Bounds on the magnetization of the extended Hubbard model on a chain with triangles and five sites per cell at n = 1

Spin-½ electrons move on an infinite one-dimensional lattice with sites A, B, C, D and E in each cell. Each cell's bonds, with the far end's cell offset in brackets, are of three types:
  α: A–B, A–C, B–D, B–E, C–D, C–E
  β: B–C
  γ: C–B(1)
Coordination numbers are 2 for A, D and E, and 5 for B and C.

  H = Σ_bonds [−t T_ij + V q_i q_j] + Σ_sites (U/2) q_i²,

with T_ij = Σ_σ (c†_iσ c_jσ + h.c.) and q_i = n_i − 1. Here t = 1, V = 1 and U = 6. There is n = 1 electron per site. Let m be twice the total Sᶻ per site, and e(m) the lowest energy per site at that m. How large can m be in a ground state, with and without a field term −b m?

Bounds are rounded outwards (lower ones down, upper ones up), and the lines' intercepts down. Percentages come from the printed numbers, and the percentage of saturation is rounded up.

Lower bounds come from Anderson's argument. In a symmetry-averaged state equivalent terms have equal means, so one cell of H − μ Σ q_i − 2bSᶻ has the same mean as any cluster operator h with the same total coefficient for each type of term. That mean is at least the lowest level of h over all particle numbers. The equivalent sites are A ~ D ~ E and B ~ C. The coefficients are optimized on the sites A0 B0 C0 B1, and then on C0 A1 B1 C1 D1 E1 B2, in 2 s a point. Sites are named by position, so B1 is site B of cell 1. Upper bounds are from matrix-product states of bond dimension up to 56. The gap between the two is given relative to the energy 0.5433 that the lowest trial state gains over uncorrelated sites, filled at random so as to minimize just the on-site terms. These have energy 0.

At m = 1/5, with sites numbered from 1 as listed, the coefficients on four sites, at μ = 0.6 and b = 0.58, round to
  h = −2.67 T_12 − 3.33 T_13 − T_23 − T_34 + 9 q_1² + 1.09 q_2² + 5.03 q_3² − 0.12 q_4² + 1.81 q_1 q_2 + 4.19 q_1 q_3 + q_2 q_3 + q_3 q_4 − 1.8 q_1 − 0.78 q_2 − 0.57 q_3 + 0.15 q_4 − 3.48 Sᶻ_1 − 0.91 Sᶻ_2 − 1.07 Sᶻ_3 − 0.34 Sᶻ_4.
With 0, 1, 2, … electrons the lowest levels are about 26.00, 5.48, −3.73, −5.642, −5.637, −5.605, −3.97, 2.85, 20.00. The proved minimum gives e ≥ [−5.6417 + 0.58]/5 ≥ −1.0124. A separate certificate, not shown, has less rounded coefficients, and its own minimum over all particle numbers gives −1.0113.

At m = 13/15, the coefficients on four sites, at μ = −0.02 and b = 1.55, round to
  h = −2.49 T_12 − 3.51 T_13 − T_23 − T_34 + 9 q_1² + 0.45 q_2² + 5.24 q_3² + 0.31 q_4² + 1.96 q_1 q_2 + 4.04 q_1 q_3 + q_2 q_3 + q_3 q_4 + 0.06 q_1 + 0.37 q_2 + 0.15 q_3 − 0.48 q_4 − 9.3 Sᶻ_1 − 1.92 Sᶻ_2 − 3.48 Sᶻ_3 − 0.8 Sᶻ_4.
The levels are about 22.90, 1.39, −6.18, −7.50, −7.756, −7.756, −6.79, 1.64, 23.10. The proved minimum gives e ≥ [−7.7565 + 1.55 × 13/3]/5 ≥ −0.2080. A separate certificate with less rounded coefficients gives −0.2070.

The table's other lower bounds, including all those on 7 sites, come from separate certificates that are not shown. Unless stated otherwise, what follows uses the better lower bound in each row. Full polarization is m = 1. Each certificate holds at every m, as a line of slope b below e(m).
m | lower bound, 4 sites | lower bound, 7 sites | upper bound | gap | the better bound's line
0 | −1.0803 | −0.5712 | −0.5433 | 5.1% | −0.5712
1/5 | −1.0113 | −0.5687 | −0.5379 | 5.7% | −0.5743 + 0.028m
2/5 | −0.8619 | −0.5578 | −0.5164 | 7.6% | −0.5942 + 0.091m
3/5 | −0.6175 | −0.4899 | −0.4501 | 7.3% | −1.0431 + 0.922m
4/5 | −0.3105 | −0.2553 | −0.2414 | 2.6% | −1.2761 + 1.276m
13/15 | −0.2070 | −0.1703 | −0.1620 | 1.5% | −1.2762 + 1.276m
The fully polarized state is a single product state, with e(1) = 0 exactly.

Without a field, no line may lie above a trial energy at the ground state's m. Here the state with m = 0 reaches −0.5433, so m ≤ (−0.5433 + 1.0431)/0.922 ≤ 0.55. That is 55% of saturation at most. By convexity and spin reversal e(0) is the minimum, so full polarization costs at least 0.0000 + 0.5433 = 0.5433 and at most 0.0000 + 0.5712 = 0.5712 per site. To beat the state with m = 13/15, saturation needs b ≥ (0.0000 + 0.1620)/(2/15) ≥ 1.215.

In a field, m minimizes e − bm. A line a + sm and a trial value Φ of e − bm then require a + (s − b)m ≤ Φ.
  At b = 0.3 the state with m = 2/5 reaches −0.6364, so m ≥ (−0.6364 + 0.5743)/(0.028 − 0.3) ≥ 0.22 and m ≤ (−0.6364 + 1.0431)/(0.922 − 0.3) ≤ 0.66.
  At b = 0.5 the state with m = 3/5 reaches −0.7501, so m ≥ (−0.7501 + 0.5942)/(0.091 − 0.5) ≥ 0.38 and m ≤ (−0.7501 + 1.2761)/(1.276 − 0.5) ≤ 0.68.
  At b = 0.8 the state with m = 3/5 reaches −0.9301, so m ≥ (−0.9301 + 0.5942)/(0.091 − 0.8) ≥ 0.47 and m ≤ (−0.9301 + 1.2761)/(1.276 − 0.8) ≤ 0.73.
  At b = 1 the state with m = 3/5 reaches −1.0501, so m ≥ (−1.0501 + 0.5942)/(0.091 − 1) ≥ 0.50 and m ≤ (−1.0501 + 1.2761)/(1.276 − 1) ≤ 0.82.

Convexity also brackets the field that holds a given m between chords (lower limits under 0.01 are left out):
  m = 1/5: b ≤ (−0.5164 + 0.5687)/0.2 ≤ 0.27
  m = 2/5: b ≤ (−0.4501 + 0.5578)/0.2 ≤ 0.54
  m = 3/5: b ≥ (−0.4899 + 0.5164)/0.2 ≥ 0.13 and b ≤ (0.0000 + 0.4899)/0.4 ≤ 1.23
  m = 4/5: b ≥ (−0.2553 + 0.4501)/0.2 ≥ 0.97 and b ≤ (0.0000 + 0.2553)/0.2 ≤ 1.28
  m = 13/15: b ≥ (−0.1703 + 0.2414)/(1/15) ≥ 1.06 and b ≤ (0.0000 + 0.1703)/(2/15) ≤ 1.28